Ground-state energy of soft matter in 5 dimensions with the contact repulsion max(0, 1 − r/1.5)^(3/2)

Identical classical particles lie in 5 dimensions at mean density 1, with the pair energy v(r) = max(0, 1 − r/1.5)^(3/2). They may coincide. Bound e₀, the infimum of the energy per particle e over all periodic configurations, with any cell and any number of particles in it.

Bounds are rounded outwards (lower ones down, upper ones up) after allowing for numerical error, which can move even a round value. Unless stated otherwise, gaps come from the printed bounds.

Poisson summation gives, for any smooth and rapidly falling radial h,
e = [ĥ(0) − h(0)]/2 + ½ Σ n (v − h)(r) + ½ Σ m ĥ(k),
where n is the mean number of partners at distance r, m ≥ 0 is the Bragg intensity at |k| > 0 (1 for each reciprocal vector of a lattice), and transforms use exp(−2πik·x). The first term is Cohn and Kumar's bound if h ≤ v and ĥ ≥ 0. Numerically v̂(0) = 3.408, and v̂ dips to −0.025 at k = 0.98, so h = v isn't allowed. The D₅* crystal has its first Bragg shell at 1.231, and putting that at the dip would take (1.231/0.98)⁵ = 3.1 particles per site.

The best trial crystal from a wider scan, and four of its rivals, with each pair on a site costing v(0) = 1. Both v and e use the unrounded r, and e covers all shells, with the tail bounded.
crystal | per site | first three r (n) on other sites | v(r) | e, at most
D₅* | 2 | 1.32 (20), 1.475 (64), 1.866 (80) | 0.0417, 0.00212, 0 | 0.986
D₅ | 3 | 1.534 (120), 2.169 (270), 2.656 (720) | 0, 0, 0 | 1.001
A₅⁺³ | 3 | 1.498 (90), 1.835 (90), 2.368 (396) | 4.98×10⁻⁵, 0, 0 | 1.003
D₅ | 2 | 1.414 (80), 2 (180), 2.449 (480) | 0.0137, 0, 0 | 1.048
A₅⁺² | 3 | 1.465 (60), 1.692 (90), 2.238 (180) | 0.00355, 0, 0 | 1.107
Thick alternating slabs of two crystals do better: D₅ with 3 per site (volume 0.88 per particle, e ≤ 1.012) and D₅ with 2 per site (volume 1.24 per particle, e ≤ 0.580). The lever rule gives them 2/3 and 1/3 of the particles, so e₀ ≤ 0.868.

A certificate of degree 3. With x = 0.6πr² and y = πk²/0.6, the transform takes x, x², x³ times e⁻ˣ to 2.5 − y, 8.75 − 7y + y², 39.375 − 47.25y + 13.5y² − y³ times 0.6^(−5/2) e⁻ʸ. So
h = (0.831 + 0.0566x − 0.0184x² − 0.00983x³) e⁻ˣ has
ĥ = 0.6^(−5/2) (0.42444375 + 0.5366675y − 0.151105y² + 0.00983y³) e⁻ʸ.
Interval arithmetic proves h ≤ v and ĥ ≥ 0. It's nearly tight at r = 0.38 (v = 0.6452, h = 0.6435), r = 1.5 (v = 0, h = −0.0001413) and k = 1.25 (ĥ = 8.4×10⁻⁵). With ĥ(0) = 1.5221 it gives e₀ ≥ 0.34.

Higher degrees, verified in the same way, with the best of five widths. Gaps are relative to the correlation energy, 0.836, by which the upper bound undercuts the 1.704 of uncorrelated particles. The shells (uncertified) are the first with a weight over 0.001 in the relaxed optimum, the cheapest n, m ≥ 0 that obey Poisson's formula to that degree. No configuration need have them.
degree | x/πr² | r (n) | k (m) | lower bound | gap | seconds (for that width)
3 | 0.6 | 0.376 (1.07), 1.496 (129) | 1.251 (132) | 0.356 | 61% | 0.04
7 | 0.5 | 0.294 (1.5), 1.496 (115), 2.33 (640) | 1.071 (45.3) | 0.547 | 38% | 0.06
15 | 1 | 0.304 (1.61), 1.495 (111), 2.228 (383) | 1.054 (41.7), 1.647 (159) | 0.583 | 34% | 0.09
27 | 1 | 0.302 (1.61), 1.495 (111), 2.22 (362) | 1.054 (41.7), 1.644 (157) | 0.585 | 34% | 0.2
41 | 1.5 | 0.302 (1.61), 1.495 (111), 2.22 (362) | 1.054 (41.8), 1.644 (157) | 0.585 | 34% | 0.2
So 0.585 ≤ e₀ ≤ 0.868.

The gap, from unrounded values, shell by shell in the best trial state (within a slab, m is multiplied by its density):
crystal, per site | shell | n or m | share of gap
D₅, 3 | r = 0 | 2 | 31.1%
D₅, 3 | r = 1.495 | 120 | under 0.1%
D₅, 3 | k = 0.946 | 11.4 | 14.3%
D₅, 3 | k = 1.058 | 36.4 | under 0.1%
D₅, 2 | r = 0 | 1 | 7.8%
D₅, 2 | r = 1.476 | 80 | 2.8%
D₅, 2 | k = 0.958 | 8.06 | 3.8%
D₅, 2 | k = 1.071 | 25.8 | 0.2%
The density difference between the slabs, which is intensity near k = 0, supplies 9.5%. Farther shells supply 30.5%.

The last h also proves e₀ ≥ 1.0192ρ − 0.4342 at every density ρ. If no two particles are closer than r₀, h ≤ v is only needed beyond it, and degree 41 gives no gain for r₀ = 0.3, e ≥ 0.628 for r₀ = 0.5 and e ≥ 0.726 for r₀ = 0.7. That isn't enough to prove that particles must cluster.